Closed-walk bounds for the Γ-matrix Kitaev model on the floret pentagonal lattice, K = (3, 2, 1)

Eight-level systems, each with seven anticommuting Hermitian matrices Γ that square to 1, sit on the infinite floret pentagonal lattice (the dual of the tiling 3⁴.6). Its 2D cell has nine sites (A, B1 to B6, C1, C2), and B2(0,−1) is B2 shifted by (0,−1) cells. Each cell's 15 bonds form three symmetry classes:
class 1, K₁ = 3: A–B1, A–B2(0,−1), A–B3, A–B4, A–B5(1,0), A–B6 (making six-arm stars)
class 2, K₂ = 2: B1–B2, B3–B4(−1,−1), B5–B6 (making dimers)
class 3, K₃ = 1: B1–C1, B2–C2, B3–C1(0,−1), B4–C2, B5–C1, B6–C2(−1,−1) (making three-arm stars)
A site uses a different Γ for each of its bonds in H = Σ K ΓᵢΓⱼ. Bound the ground-state energy per site, e, without assuming a flux sector.

Bounds are rounded outwards (lower ones down, upper ones up). Gaps come from the printed bounds.

Kitaev's mapping turns H into free Majorana fermions with conserved bond signs uᵢⱼ = −uⱼᵢ = ±1. For the best signs, e = −⟨|ε|⟩/2, averaged over the eigenvalues ε of Mᵢⱼ = iKuᵢⱼ. Row sums show |ε| ≤ 18. The moments μₙ = ⟨εⁿ⟩ count closed walks, and odd loops cancel against their reverses. Let w₁, w₂, w₃, w₄, w₅ be the mean product of iu around these loops, from −1 (π flux) to 1:
w₁: A–B1–B2–A(0,1)–B3(0,1)–C1–B5–B6, six octagons a cell
w₂: A–B1–C1–B3(0,1)–A(0,1)–B2–C2–B4, three octagons a cell
w₃: A–B4–C2–B2–B1–C1–B5–B6, six octagons a cell
w₄: A–B4–C2–B6(1,1)–A(1,1)–B2(1,0)–B1(1,0)–A(1,0)–B6(1,0)–B5(1,0), six decagons a cell
w₅: A–B4–C2–B6(1,1)–B5(1,1)–A(0,1)–B3(0,1)–C1–B5–B6, three decagons a cell
With ΣK² = 54 at A, 14 at B1 and 3 at C1,
  μ₂ = 16
  μ₄ = 2380/3
  μ₆ = 139952/3
  μ₈ = 8452732/3 + 3456w₁ + 432w₂ + 384w₃
  μ₁₀ = 515936368/3 + 578880w₁ + 68040w₂ + 43680w₃ + 38880w₄ + 2160w₅
  μ₁₂ = 31752754916/3 + 67485312w₁ + 7483752w₂ + 4015296w₃ + 8631360w₄ + 388800w₅ + 1197504v
where −1 ≤ v ≤ 1 averages the 53 further loops a cell that 12 steps can trace.

Cauchy–Schwarz gives e ≥ −√μ₂/2 ≥ −2.0000. An even polynomial that touches t = |ε| from above at 2 and 8 uses more:
  29696 + 9168t² − 152t⁴ + t⁶ − 32000t = (t − 2)²(t − 8)²(116 + 20t + t²) ≥ 0.
Averaging gives 32000⟨|ε|⟩ ≤ 102448 for any flux. So e ≥ −6403/4000 = −1.60075.

For a trial sector, take u = 1 along each bond as listed, but −1 on B5–C1, A(0,1)–B2, A(0,1)–B5(1,1) and B1(0,1)–C1(0,1), repeated by (1,2) and (1,0). Then w₁ = −1, w₂ = −1, w₃ = −1, w₄ = 1 and w₅ = 1, and this sector has μ₄ = 2380/3 and μ₆ = 139952/3. Hölder's inequality gives e ≤ −√(μ₂³/μ₄)/2 ≤ −1.1361, and polynomials under |ε| of degree 8, 12, 16 and 60 give −1.4081, −1.4793, −1.5011 and −1.5389. An uncertified band sum is −1.5396.

Any even polynomial above |ε| on [0, 18] bounds e from below once every loop is given its worst flux. A linear program picks one of each degree, and Sturm's theorem checks it. An entry keeps the bound of an earlier polynomial, of the same or a lower degree, where that is higher. The last two columns describe the uncertified optimum, and like the gap they use the loop relations.
degree | loop types | e ≥ | with loop relations | relative gap to −1.5389 | touches at t | w₁, w₂, w₃, w₄
2 | 0 | −2.0000 | −2.0000 | 30% | 4.0 | –
4 | 0 | −1.9279 | −1.9279 | 25% | 3.8, 18.0 | –
6 | 0 | −1.5973 | −1.5973 | 3.8% | 1.9, 7.7 | –
8 | 3 | −1.5951 | −1.5951 | 3.7% | 1.9, 7.7, 18.0 | −1, −1, −1
10 | 5 | −1.5795 | −1.5795 | 2.6% | 1.8, 5.7, 7.8 | −1, −1, −1, 1
12 | 15 | −1.5785 | −1.5785 | 2.6% | 1.8, 5.5, 7.8 | −1, −1, −1, 1
14 | 51 | −1.5565 | −1.5511 | 0.79% | 1.1, 2.6, 7.3, 8.0 | −1, −1, −1, 1
16 | 169 | −1.5558 | −1.5509 | 0.78% | 1.1, 2.6, 7.3, 8.0 | −1, −1, −1, 1
The 5036 loop relations at degree 16 are among the linear inequalities that follow when two loops' signs fix that of a third.

The best lower bound is the table's entry for degree 16 with loop relations, from a separate polynomial that isn't printed. So −1.5509 ≤ e ≤ −1.5389. The 0.012 between the bounds is too wide for this energy argument to fix the sign of w₁, w₂ or w₃. Only w₁, w₂ and w₃ were tested in this way.